Error bounds on the dipole moment μ_y of 2-pyrone

2-Pyrone, C₅H₄O₂, is the planar ring O–C(O)–CH–CH–CH–CH, numbered 1 to 6 in that order, with O7 on C2. The ring atoms lie on a circle in the yz plane, with z pointing from its centre to O1 and numbers increasing from +z towards +y, and outside bonds are radial. It has O1–C2 = 1.39, C2–C3 = 1.47, C3–C4 = 1.36, C4–C5 = 1.44, C5–C6 = 1.36, C6–O1 = 1.33, C2–O7 = 1.20 and C–H = 1.09 Å. Ĥ is the Coulomb Hamiltonian of 8 π electrons (42 more are frozen) in 7 orbitals: π₁² π₂² π₃² π₄² of Hartree–Fock (RHF) in cc-pVDZ, and the 3 virtual π combinations closest to the STO-3G space. Its rounded integrals define a finite-basis problem, not the continuum one. Energies are in mEh, with totals counted from E(RHF) = −341.398 Eh. The Fock levels are π₁ −665 (57% on O1), π₂ −517 (50% on O7), π₃ −456 (35% on C4), π₄ −330 (28% on C3), π₅ 162 (30% on C4), π₆ 251 (32% on C2) and π₇ 402. Percentages are uncertified weights of orbitals on atoms and, below, of vectors in excitations i → a of the RHF determinant (only the largest are listed).

ψ is the lowest of 490 ¹A′ states (in Cs), and A is the dipole moment μ_y, Σqy over all charges q, about the centre of nuclear charge (in D). Operators are projected on these states. Atomic orbitals are the valence STO-3G functions, projected on the active orbitals and Löwdin-orthogonalized. Enclose ⟨A⟩ in ψ from the means E, a and standard deviations σ, Δ of Ĥ, A in trial states φ: configuration interaction truncated by excitation rank. A sharp floor under the second level may be used. Bounds are rounded outwards. Widths are taken from the printed bounds; other table entries, intermediate steps and diagnostics use unrounded values.

As an exception, ratios quoted in the text come from the printed numbers. Bounds on sin θ and the margin after ± are rounded up, and the worst-case cos θ down.

The one-electron matrix of A has the rounded eigenvalues −9.25, −4.4, −4.09, 1.43, 1.6, 7.11, 7.56, and the frozen electrons add −1.35. Filling the unrounded ones from either end with 4 pairs gives A₋ = −34 ≤ A ≤ A₊ = 34.1. Shell by shell, RHF gives −1.353 (frozen electrons) + 2×0.356 (π₁) − 2×4.998 (π₂) + 2×2.207 (π₃) + 2×1.175 (π₄) ≈ −3.9. The determinant's Δ² = 2×3.18² (π₄ → π₅) + 2×1.87² (π₂ → π₆) + 2×1.50² (π₄ → π₆) + 2×1.30² (π₃ → π₅) + 2×1.15² (π₃ → π₆) + 2×0.950² (π₂ → π₇) + … ≈ 6.42², and its σ² = 245² is 9.1% π₃ π₄ → π₅ π₇, 7.2% π₃² → π₅² and 6.8% π₂² → π₆². The second ¹A′ level (75% π₄ → π₅), rounded down, is β = 216. A verified Cholesky factorization of Ĥ − β plus a rank-one term proves that only ψ lies below it (this step needs the whole matrix, and is not timed below).

Write ψ = φ cos θ + χ sin θ, with χ ⊥ φ. Any admixture of levels above β adds to the spread of φ's energy, so (Temple, Eckart) tan θ ≤ σ/(β − E), which for CISD is 79.11/(216 + 67.3): at worst, sin θ = 0.2690 and cos θ = 0.9631. If B ⪰ 0 has mean b in φ, Cauchy–Schwarz gives ⟨B⟩ ≥ ⟨ψ|B|φ⟩²/b ≥ (b cos θ − Δ sin θ)²/b for a positive bracket (Weinhold). Here a = −3.23 and Δ = 5.625. For B = A + 34 the bracket is 30.77×0.9631 − 5.625×0.2690 = 28.12, so ⟨A⟩ ≥ −34 + 28.12²/30.77 ≈ −9. For B = 34.1 − A the bracket is 37.33×0.9631 − 5.625×0.2690 = 34.44, so ⟨A⟩ ≤ 34.1 − 34.44²/37.33 ≈ 2.4. Without Δ, the bound a ± (A₊ − A₋) sin θ = −3.23 ± 18.4 is 3.4 times as wide.

The same steps for each trial state, with the milliseconds taken to find it, give:
φ | dimension | ms | E | σ | a | Δ | sin θ ≤ | lower | upper
RHF | 1 | <0.1 | 0.0 | 245 | −3.88 | 6.42 | 0.751 | −26.5 | 23.3
CISD | 91 | 0.6 | −67.3 | 79.1 | −3.23 | 5.63 | 0.269 | −8.3 | 2.4
CISDT | 255 | 3 | −68.1 | 74.5 | −3.18 | 5.61 | 0.254 | −7.9 | 2.0
CISDTQ | 420 | 8 | −71.4 | 12.2 | −3.12 | 5.53 | 0.0424 | −3.7 | −2.5
CISDTQ5 | 480 | 11 | −71.4 | 10.3 | −3.12 | 5.53 | 0.0360 | −3.56 | −2.67

The RHF value, −3.875, is first excluded by CISDTQ, and CISDTQ5 proves that correlation in this space raises ⟨A⟩ by 0.31 to 1.21 D. ⟨A⟩ is negative, as CISDTQ is the first to prove. The width at CISDTQ5 is 118% of 0.755, the distance from RHF's −3.875 to the uncertified true −3.120.

Diagonalization (uncertified) gives E₀ = −71.45 and ⟨A⟩ = −3.120, and locates the slack. For some of the trial states, the table compares the bound on sin θ that an exact E₀ would allow with the true value, and then shows what the error χ is made of and how much it changes ⟨A⟩:
φ | E − E₀ | Eckart's √((E − E₀)/(β − E₀)) | true sin θ | χ | cosine of χ and (A − a)φ | linear term, sin 2θ ⟨χ, Aφ⟩ | ⟨A⟩ − a
CISD | 4.1 | 0.13 | 0.057 | 64% quadruples | 0.16 | 0.10 | 0.11
CISDT | 3.4 | 0.11 | 0.049 | 87% quadruples | 0.10 | 0.056 | 0.063
CISDTQ | 0.061 | 0.015 | 0.0051 | 59% 6-fold excitations | 0.034 | 0.0019 | 0.0020
CISDTQ5 | 0.040 | 0.012 | 0.0040 | 97% 6-fold excitations | 0.023 | 0.00099 | 0.0011

At CISDT, the bound on sin θ is 5.2 times the truth: it allows for an error only 287 above E₀, while the root-mean-square excitation is 1520. For CISDT, (A − a)φ is 90% singles and χ mainly quadruples, and taking the two as parallel overstates the linear term 10-fold.

With CISDTQ5's sin θ ≤ 0.0360, other observables are bounded too:
observable | range | RHF | a | Δ | lower | upper
spatial extent, Σr² over the 8 active electrons, about the centre of nuclear charge (in a₀²) | [69.9, 116.5] | 96.6 | 95.7 | 7.16 | 95.1 | 96.3
π population of C4, the number of electrons in its atomic orbital | [0, 2] | 0.877 | 0.917 | 0.592 | 0.873 | 0.961